Weighted cluster bounds for the Hubbard model on the square lattice at n = 3/8

Spin-½ electrons move on an infinite two-dimensional lattice. The bond vectors, in the lattice basis, are (1,0), (0,1). Each site has four bonds.

  H = −Σ_bonds t T_ij + Σ_sites U d_i,

with T_ij = Σ_σ (c†_iσ c_jσ + h.c.), n_i = n_i↑ + n_i↓ and d_i = n_i↑ n_i↓. Here t = 1 and U = 2. There are n = 3/8 electrons per site, and e is the ground-state energy per site. How well do clusters of 2 to 8 sites, and stars, bound e from below?

Bounds are rounded outwards (lower ones down, upper ones up), and levels are rounded down unless marked “about”. Unless stated otherwise, gaps and percentages come from the printed numbers.

Single bonds. Sharing each site's terms equally among its bonds writes H as a sum of two-site operators h.
  2 per cell: h = −T_12 + 0.5(d_1 + d_2). Its covalent and even ionic singlets form [[0, −2], [−2, 0.5]]. With N = 0 to 4 electrons the lowest levels are 0, −1, 0.25 − 0.25√65 ≥ −1.7656, −0.5 and 1.
A bond holds N = 3/4 on average, and the cheapest mixture has N = 0 and 1, with weights 1/4 and 3/4, so e ≥ 2 × [1/4 × (0) + 3/4 × (−1)] = −1.5000.

Stars. Give each site its own terms, with μ = −1.5, and half of each of its bonds. Its neighbours then enter through a single orbital 2, with hopping ½√(Σt²).
  Σt² = 4 × 1², so h = −T_12 + 2 d_1 + 1.5 n_1, with lowest levels 0, −0.5, −0.9474, 3.25 − 0.25√65 ≥ 1.2344 and 5 for N = 0 to 4.
So e ≥ −0.9474 − 1.5 × 0.375 = −1.5099.

Upper bounds come from trial states. Uncorrelated sites, filled at random so as to minimize just the on-site terms, have energy 0. A Hartree–Fock state with no appreciable local spins and about equal densities on all sites gives e ≤ −1.0296. Separate strips holding 7/8 of the bonds, in matrix-product states of bond dimension 50, give e ≤ −0.9509. A gap is the distance from a lower bound to −1.0296, relative to the energy 1.0296 gained over the uncorrelated sites.

Anderson's clusters. Averaging a ground state over the lattice's symmetries keeps its energy and gives equivalent terms equal means. So if a cluster operator h has the same total coefficient, for each type of term, as one cell of H − μ Σ n_i, then e − 0.375μ = ⟨h⟩, which is at least the lowest level λ of h over all sectors of particle number and Sᶻ. Each bound has its own best μ, and a cluster's means refer to a mixture of the lowest states of h with the right density. The table gives the lower bound on e when each total is shared equally, and when the shares are optimized. Sites are named by position, so 10 is the site at (1,0).
row | sites | shape | bonds | largest sector | equal weights | optimized | gap | seconds
(a) | 00 01 10 | path | 2 | 9 | −1.5629 | −1.4758 | 43% | <0.1
(b) | 00 01 10 11 | 4-ring | 4 | 36 | −1.4464 | −1.4464 | 40% | <0.1
(c) | 00 01 02 11 | star | 3 | 36 | −1.6573 | −1.4464 | 40% | <0.1
(d) | 00 01 02 10 11 | 4-ring, one dangling site | 5 | 100 | −1.5329 | −1.4410 | 40% | 0.1
(e) | 01 10 11 12 21 | star | 4 | 100 | −1.7767 | −1.4402 | 40% | <0.1
(f) | 00 01 02 10 11 12 | two 4-rings | 7 | 400 | −1.3896 | −1.3494 | 31% | 0.4
(g) | 01 02 10 11 12 21 | 4-ring, two dangling sites | 6 | 400 | −1.5225 | −1.3691 | 33% | 0.3
(h) | 00 01 02 10 11 12 21 | two 4-rings, one dangling site | 8 | 1225 | −1.3568 | −1.2683 | 23% | 1
(i) | 00 01 02 10 11 12 20 21 | three 4-rings | 10 | 4900 | −1.2993 | −1.2324 | 20% | 8
(j) | 01 02 10 11 12 13 21 22 | two 4-rings, two dangling sites | 9 | 4900 | −1.3262 | −1.2182 | 18% | 5
With equal weights (c), (d), (e) and (g) each lose to some smaller cluster. Optimized, (h) with 7 sites beats every equal-weight row. At equal size, optimized (e) beats (d) and (j) beats (i) despite having fewer bonds.

Number the sites as listed, from 1. Row (a) has bonds 12 13. Its optimized weights, at μ = −3.42, round to
  h = −2(T_12 + T_13)/2 + 0.94 d_1 + 1.06(d_2 + d_3)/2 + 1.79 n_1 + 1.63(n_2 + n_3)/2.
With 0, 1, 2, … electrons the lowest levels are about 0.00, −0.193, −0.192, 0.81, 2.07, 5.23, 8.84. The proved minimum gives e ≥ −0.1934 − 3.42 × 0.375 = −1.4759. A separate certificate, not shown, has less rounded coefficients, and its own minimum over all particle numbers gives −1.4758.

Row (e) has bonds 13 23 34 35. Its optimized weights, at μ = −3.65, round to
  h = −2(T_13 + T_23 + T_34 + T_35)/4 + 0.86(d_1 + d_2 + d_4 + d_5)/4 + 1.14 d_3 + 1.84(n_1 + n_2 + n_4 + n_5)/4 + 1.81 n_3.
The levels are about 0.00, −0.071, −0.071, 0.42, 0.92, 1.44, 2.10, 2.77, 3.43, 5.97, 9.30. The proved minimum gives e ≥ −0.0715 − 3.65 × 0.375 ≥ −1.4403. A separate certificate with less rounded coefficients gives −1.4402.

Row (f) has bonds 12 14 23 25 36 45 56. Its optimized weights, at μ = −1.42, round to
  h = −1.43(T_12 + T_23 + T_45 + T_56)/4 − 0.34(T_14 + T_36)/2 − 0.23 T_25 + 0.99(d_1 + d_3 + d_4 + d_6)/4 + 1.01(d_2 + d_5)/2 + 0.55(n_1 + n_3 + n_4 + n_6)/4 + 0.87(n_2 + n_5)/2.
The levels are about 0.00, −0.43, −0.817, −0.817, −0.810, −0.72, −0.61, −0.16, 0.36, 1.15, 2.04, 3.39, 4.84. The proved minimum gives e ≥ −0.8173 − 1.42 × 0.375 = −1.3498. A separate certificate with less rounded coefficients gives −1.3494.

Row (j) has bonds 12 14 25 34 45 47 56 58 78. In its certificate, at μ = −1.73, h is the sum over rows of the coefficient times the average of the operators.
operators | equal share | mean at equal shares (uncertified) | optimized coefficient, rounded
T_ij, total −2:
  T_12, T_78 | 2/9 | 0.89 | −0.22
  T_14, T_25, T_47, T_58 | 4/9 | 0.64 | −0.88
  T_34, T_56 | 2/9 | 0.42 | −0.48
  T_45 | 1/9 | 1.02 | −0.42
d_i, total 2:
  d_1, d_2, d_7, d_8 | 1/2 | 0.02 | 0.54
  d_3, d_6 | 1/4 | 0.001 | 0.04
  d_4, d_5 | 1/4 | 0.05 | 1.42
n_i, total 1.73:
  n_1, n_2, n_7, n_8 | 1/2 | 0.45 | 0.38
  n_3, n_6 | 1/4 | 0.09 | 0.17
  n_4, n_5 | 1/4 | 0.52 | 1.18
The levels are about 0.00, −0.31, −0.569, −0.570, −0.569, −0.555, −0.521, −0.45, −0.37, −0.16, 0.07, 0.37, 0.70, 1.32, 2.07, 3.64, 5.46. The proved minimum gives e ≥ −0.5704 − 1.73 × 0.375 ≥ −1.2192. A separate certificate with less rounded coefficients gives −1.2182. Equal weights let ⟨T_45⟩ exceed ⟨T_34⟩ by 0.60, and the optimum brings both to about 0.63.

Reweighting (j) gains 0.1080, or 36% of its gap at equal weights. By the unrounded bounds of separate runs, reweighting only n_i gives 80% of that gain, only d_i gives 33% and only T_ij gives 18%. Reweighting all but n_i gives 49%, all but d_i gives 94% and all but T_ij gives 85%.

The gap 0.1886 of (j) splits among the terms of H by the difference of their uncertified means:
term | coefficient per site | mean in the bound | in the best trial state | part of the gap
T_ij | −2 | 0.6312 | 0.5500 | 0.1624
d_i | 2 | 0.0222 | 0.0352 | 0.0260
These approximate parts add up to 0.1884.

Result: −1.2182 ≤ e ≤ −1.0296, a gap of 18%. The lower bound comes from the separate certificate for row (j).